Delsarte–Yudin bounds for 7 axes on ℝP² with the flat-topped repulsion exp(−(r/0.6)⁴)

N = 7 undirected axes in ℝ³ act as classical particles. Two at an angle θ have the distance r = sin θ. The energy E sums exp(−(r/0.6)⁴) over all 21 pairs, and E₀ is its minimum. Particles may coincide.

Bounds, including those on the energy's second difference in N, are rounded outwards (lower ones down, upper ones up). Gaps and the slack on the trial come from the printed bounds.

Write exp(−(r/0.6)⁴) as f(t), with t = cos²θ. The zonal polynomials of ℝP² are P₁ = (3t − 1)/2, P₂ = (35t² − 30t + 3)/8, P₃ = (231t³ − 315t² + 105t − 5)/16, P₄ = (6435t⁴ − 12012t³ + 6930t² − 1260t + 35)/128, P₅ = (46189t⁵ − 109395t⁴ + 90090t³ − 30030t² + 3465t − 63)/256, … By the addition theorem, each structure factor S_k = 1 + (2/7) Σ_pairs P_k(t) is a sum of squares. For h = Σ c_k P_k,
E = 24.5 c₀ − 3.5 h(1) + Σ_pairs (f − h) + 3.5 Σ_(k≥1) c_k S_k,
so E₀ ≥ 24.5 c₀ − 3.5 h(1) if h ≤ f and c₁, c₂, … ≥ 0. Numerically f = 0.182 + 0.607 P₁ + 0.368 P₂ − 0.0126 P₃ − 0.114 P₄ − 0.0447 P₅ + 0.00510 P₆ + … The negative P₃ term rules out h = f.

Linear programs find h, and interval arithmetic proves h ≤ f. The dual optimum (uncertified) gives a particle w partners at each contact point t, and its first negative S_k shows the least degree worth trying next.
degree | t (w) with w ≥ 0.01 | f(t) | lower bound | next S_k ≤ −0.002 (k ≤ 30) | seconds
1 | 0.222 (6) | 0.009 | 0.197 | S₂ = −0.45 | 0.06
2 | 0 (1.6), 0.3 (4.4) | 0.0004, 0.023 | 0.3571 | S₅ = −0.56 | 0.04
5 | 0.029 (1.9), 0.312 (4.1) | 0.001, 0.026 | 0.3755 | S₈ = −0.19 | 0.03
8 | 0 (0.47), 0.043 (1.5), 0.313 (4.1) | 0.0004, 0.001, 0.026 | 0.3766 | – | 0.03

The best of 300 descents has, numerically, the point group Oh, 2 kinds of site (4 + 3) and the Delaunay coordinations 4 (×3), 6 (×4). Its pairs lie at t = 0 (×3), 1/9 (×6), 1/3 (×12), where f = 0.0004456, 0.002250, 0.03241. Its S_k start 0, 0.0093, 1.8, 1.3, 0.27, 1.1. Its verified energy gives 0.3766 ≤ E₀ ≤ 0.4038. Relative to the upper bound, the gap is 51% at degree 1, 12% at 2, 7.0% at 5 and 6.7% at 8.

A short certificate is exactly
h = 0.0903 + 0.282 P₁ + 0.142 P₂ + 0.011 P₅,
with h ≤ f proved on 9 subintervals. It has h(1) = 0.5253 against f(1) = 1, so E₀ ≥ 0.3738. Its slack on the trial is 0.0300. From unrounded values, the S_k supply 49.7% of that, including S₂ (15.4%) and S₅ (34.3%). The table shares out the rest, assigning the trial's pairs to the nearest local minimum of f − h.
t | P₁, P₂, P₅ | f | h | pairs | share of slack
0.028 | −0.458, 0.273, 0.048 | 0.0007 | 0.0005 | 9 | 39.4%
0.312 | −0.032, −0.369, −0.27 | 0.0259 | 0.0259 | 12 | 10.9%
1 | 1, 1, 1 | 1.0000 | 0.5253 | 0 | 0%

The same h gives E₀ ≥ 0.04515N² − 0.26265N for every N.
N | lower | upper
5 | −0.185 | 0.066
6 | 0.0495 | 0.1076
7 | 0.3738 | 0.4038
8 | 0.788 | 1.024
9 | 1.293 | 1.634
A negative bound says less than E₀ ≥ 0, which holds as f ≥ 0.
With the best bounds for 7, this puts E₀(8) − 2E₀(7) + E₀(6) between 0.02 and 0.38.